The monomer–dimer gas on the kagome lattice with two types of bond

The infinite kagome lattice has sites A, B and C in each cell (r₁,r₂). With a bare letter meaning cell 0, the bonds of type 1 are the translates of A–B, A–C and B–C; those of type 2 are the translates of A–B(−1,0), A–C(0,−1) and B–C(1,−1). Dimers cover bonds, no two sharing a site, with activity 2z on type 1 and z on type 2, where z = 1/4. Bound the pressure p = lim (ln Z)/N per site.

Bounds are rounded outwards (lower ones down, upper ones up). Gaps and percentages come from the printed numbers.

By Heilmann–Lieb the matching polynomial's roots are real, with squares x ≤ 4×5 = 20, as a path continues along bonds of total weight at most 5. So p is the mean of g(x) = ½ ln(1 + (1/4)x), whose derivatives alternate in sign. By Godsil, ⟨xᵏ⟩ counts closed walks of length 2k on the tree of self-avoiding paths, each outward step weighted by its activity over z.

From any site, the paths of 1, 2, … steps weigh 6, 26, 96, 384, 1488, and the closed walks of 2, 4, … steps 6, 6² + 2×2×4 + 2×5 = 62, 6³ + 2×6×26 + 2×2×4² + 2×5² + 96 = 738, then 9430 and 125826.
With two rings of 3 bonds per cell, of total weight 9, the mean first departs from that on the tree of all non-reversing paths at k = 3: 756 − 6×9/3 = 738.

For k = 0, 1, …, the moments mₖ = ⟨xᵏ⟩ begin 1, 6, 62, 738, 9430, 125826, 1728614, 24251394. The means of (20 − x)xᵏ begin 14, 58, 502, 5330, 62774, 787906.

A Gauss, Radau or Lobatto rule replaces the spectrum by a few weighted nodes with the same moments up to order K, fixing none, one or both ends of x's range as nodes. The others are the roots of a polynomial that is orthogonal under the weight which vanishes at those ends. The rule integrates a Hermite interpolant of g, whose remainder has one sign, so rules with a node at 0 give lower bounds and the others upper bounds.
K = 1: Lobatto gives (7/10) g(0) + (3/10) g(20), so p ≥ 0.268.
   Gauss gives g(6), so p ≤ 0.459.
K = 2: Radau gives (13/31) g(0) + (18/31) g(31/3), so p ≥ 0.370.
   Radau gives (98/111) g(29/7) + (13/111) g(20) ≈ 0.314 + 0.105, so p ≤ 0.419.
K = 3: Lobatto gives (458/1255) g(0) + 0.590683 g(251/29) + (73/1645) g(20) ≈ 0 + 0.34017 + 0.03976, so p ≥ 0.379.
   Gauss, from the roots of 13x² − 183x + 292, gives 0.5998 g(1.835) + 0.4002 g(12.24) ≈ 0.1132 + 0.2804, so p ≤ 0.394.
K = 4: Radau, from the roots of 73x² − 1353x + 5002, gives (705/2501) g(0) + 0.4376 g(5.101) + 0.2805 g(13.43) ≈ 0 + 0.1799 + 0.2064, so p ≥ 0.3863.
   Radau, from the roots of 229x² − 2844x + 3571, gives 0.5392 g(1.417) + 0.4424 g(11.00) + 0.01841 g(20) ≈ 0.0818 + 0.2924 + 0.0165, so p ≤ 0.3907.
K = 5: Lobatto, from the roots of 3571x² − 60327x + 193978, gives 0.2602 g(0) + 0.4065 g(4.320) + 0.32625 g(12.573) + 0.007093 g(20) ≈ 0 + 0.14885 + 0.23188 + 0.00635, so p ≥ 0.3870.
   Gauss, from the roots of 235x³ − 5231x² + 28426x − 19664, gives 0.4246 g(0.8074) + 0.36389 g(7.3486) + 0.21151 g(14.104) ≈ 0.03903 + 0.18973 + 0.15967, so p ≤ 0.3885.
K = 6: Radau, from the roots of 1229x³ − 32449x² + 243038x − 451744, gives 0.2177 g(0) + 0.31825 g(2.7852) + 0.298962 g(9.07488) + 0.165070 g(14.5427) ≈ 0 + 0.084090 + 0.177045 + 0.126591, so p ≥ 0.38772.
   Radau, from the roots of 14019x³ − 290759x² + 1431258x − 840944, gives 0.39649 g(0.67785) + 0.35066 g(6.5483) + 0.250072 g(13.5142) + 0.0027745 g(20) ≈ 0.031034 + 0.170012 + 0.184643 + 0.002486, so p ≤ 0.38818.

Gaps are relative to the last row's midpoint, p ≈ 0.388, and some odd K are skipped.
K | p ≥ | p ≤ | gap/p
6 | 0.38772 | 0.38818 | 0.12%
7 | 0.38780 | 0.38797 | 0.044%
8 | 0.387885 | 0.387936 | 0.013%
10 | 0.3879040 | 0.3879101 | 0.0016%
12 | 0.38790601 | 0.38790676 | 0.00019%
13 | 0.38790613 | 0.38790640 | 7.0×10⁻⁵%
These rules and 14 exact moments took 0.2 s. The Mayer series begins 3/4 − 31/32 + 123/64 − 4715/1024 ≈ −2.901, with growing terms. Over a range of z, K = 8 gives:
z | p ≥ | p ≤
1/16 | 0.146057 | 0.146058
1/8 | 0.246384 | 0.246387
1/4 | 0.387885 | 0.387936
1/2 | 0.57006 | 0.57064
1 | 0.7874 | 0.7909
5/2 | 1.114 | 1.133

The covered share of the sites is ρ = ⟨zx/(1 + zx)⟩. Its derivatives in x alternate too, and the rules without the top node are Padé approximants. These are the first few.
ρ ≤ 6z/(1 + 6z) = 0.6000
ρ ≥ 18z/(3 + 31z) ≥ 0.4186
ρ ≤ (78z + 292z²)/(13 + 183z + 292z²) ≤ 0.4903
ρ ≥ (438z + 3592z²)/(73 + 1353z + 5002z²) ≥ 0.4614
ρ ≤ (1410z + 16816z² + 19664z³)/(235 + 5231z + 28426z² + 19664z³) ≤ 0.4718
K = 13 gives 0.4687627 ≤ ρ ≤ 0.4687660. The Bethe approximation, which ignores rings, gives p ≈ 0.3906, and that lies 0.69% of p above the upper bound.